Enclosing the natural occupation numbers of HMgCl

HMgCl is linear, in the order H–Mg–Cl along z. It has Mg–H = 1.68 Å and Mg–Cl = 2.21 Å. Ĥ is the Coulomb Hamiltonian of 10 electrons (20 more are frozen) in 9 orbitals: 7σ² 8σ² 3π⁴ 9σ² of Hartree–Fock (RHF) in cc-pVDZ, and the 4 virtual combinations closest to the ANO-RCC-MB space. Its rounded integrals define a finite-basis problem, not the continuum one. Energies are in mEh, with totals counted from E(RHF) = −659.760 Eh. The Fock levels are 7σ −1032 (89% on Cl), 8σ −481 (83% on Cl), 3π −434 (96% on Cl), 9σ −412 (54% on H), 4π 81 (96% on Mg), 10σ 123 (76% on Mg) and 11σ 417 (64% on Mg). Percentages are uncertified weights of orbitals on atoms and, below, of vectors in excitations i → a of the RHF determinant (only the largest are listed).

ψ is the lowest of 1436 ¹A₁ states (in C₂v), and n₁ ≥ … ≥ n₉ are the eigenvalues of its spin-summed one-electron density matrix. Given sharp floors L under its energy and β under the next level, bound them from the energies E and occupations of trial states φ: configuration interaction truncated by excitation rank. Bounds are rounded outwards. Widths are taken from the printed bounds; other table entries, intermediate steps and diagnostics use unrounded values.

As an exception, sums of occupations come from their rounded bounds. The margin (±) from Weyl's inequality is rounded up.

The second ¹A₁ level (89% 3π → 4π), rounded down, is β = 261. A verified Cholesky factorization of Ĥ − β plus a rank-one term proves that only ψ lies below it (this step needs the whole matrix, and is not timed below). A converged Temple bound gives L ≈ −22.6423. By Eckart, the angle between φ and ψ has sin²θ ≤ (E − L)/(β − L). Half of any orbital's occupation is a probability, sin²α, and no measurement separates two states by more than their angle, so α moves by at most θ. By min–max this holds for each n_k.

CISD lies 0.65026 above L, so θ ≤ arcsin √(0.65026/283.642) ≈ 0.04790. Its n₆ = 0.0356 has α = 0.1338, so ψ's lies between 2 sin²(0.1338 − θ) and 2 sin²(0.1338 + θ), in [0.014, 0.066]. Its n₅ = 1.9643 has α = 1.4369, so ψ's lies between 2 sin²(1.4369 − θ) and 2 sin²(1.4369 + θ), in [1.934, 1.986]. Weyl's inequality with the trace distance gives only n₆ = 0.0356 ± 0.0958, which does not even prove it positive. The last column divides by the uncertified true n₆ = 0.0372.
φ | dimension | ms to find φ | E − L | θ ≤ | true θ (uncertified) | n₅ of φ | of ψ | n₆ of φ | of ψ | width/n₆
RHF | 1 | <0.1 | 22.6 | 0.287 | 0.17 | 2 | [1.840, 2] | 0 | [0, 0.160] | 4.3
CISD | 78 | 1 | 0.650 | 0.0479 | 0.023 | 1.9643 | [1.934, 1.986] | 0.0356 | [0.014, 0.066] | 1.4
CISDT | 298 | 8 | 0.229 | 0.0285 | 0.012 | 1.9637 | [1.946, 1.978] | 0.0364 | [0.022, 0.054] | 0.86
CISDTQ | 751 | 65 | 0.00688 | 0.00493 | 0.0016 | 1.9628 | [1.9601, 1.9655] | 0.0372 | [0.0345, 0.0400] | 0.15
CISDTQ5 | 1163 | 240 | 8.76×10⁻⁵ | 0.000556 | 0.00016 | 1.9628 | [1.96251, 1.96312] | 0.0372 | [0.03692, 0.03753] | 0.016

With CISDTQ5's θ ≤ 0.000556:
occupation | φ's natural orbital | in φ | α | in ψ
n₁ | 84% 7σ | 1.99973 | 1.55926 | [1.999707, 1.999759]
n₂, n₃ | 100% 3π | 1.99611 | 1.52671 | [1.99601, 1.99622]
n₄ | 80% 8σ | 1.99151 | 1.50559 | [1.99136, 1.99166]
n₅ | 94% 9σ | 1.96282 | 1.43402 | [1.96251, 1.96312]
n₆ | 62% 10σ | 0.03723 | 0.13686 | [0.03692, 0.03753]
n₇ | 62% 11σ | 0.00746 | 0.06112 | [0.00732, 0.00760]
n₈, n₉ | 100% 4π | 0.00451 | 0.04750 | [0.00440, 0.00462]

The weak occupations, from n₆ on, add up to [0.0530, 0.0544], while 10 less the others gives [0.0530, 0.0545]. Between 0.02 and 1.98, a common rule for choosing active orbitals, lie n₅ to n₆, and provably no others. Lowering L by 0.1 would widen n₆ to [0.027, 0.049], by 1 to [0.012, 0.076] and by 10 to [0, 0.201].

Varying Mg–H, with new orbitals, CISDTQ5 gives:
Mg–H | E − L | β − L | θ ≤ | n₅ of φ | of ψ | n₆ of φ | of ψ
1.50 Å | 7.63×10⁻⁵ | 284 | 0.000519 | 1.9689 (9σ) | [1.96860, 1.96913] | 0.0311 (10σ) | [0.03087, 0.03139]
1.68 Å | 8.76×10⁻⁵ | 284 | 0.000556 | 1.9628 (9σ) | [1.96251, 1.96312] | 0.0372 (10σ) | [0.03692, 0.03753]
2.00 Å | 0.000122 | 279 | 0.000661 | 1.9429 (9σ) | [1.94248, 1.94337] | 0.0572 (10σ) | [0.05674, 0.05763]
2.30 Å | 0.000171 | 254 | 0.000823 | 1.9102 (9σ) | [1.9094, 1.9109] | 0.0900 (10σ) | [0.0893, 0.0907]
2.70 Å | 0.000265 | 221 | 0.00110 | 1.8387 (9σ) | [1.8375, 1.8400] | 0.1614 (10σ) | [0.1602, 0.1627]

So n₆ rises at each step from 1.50 Å to 2.70 Å.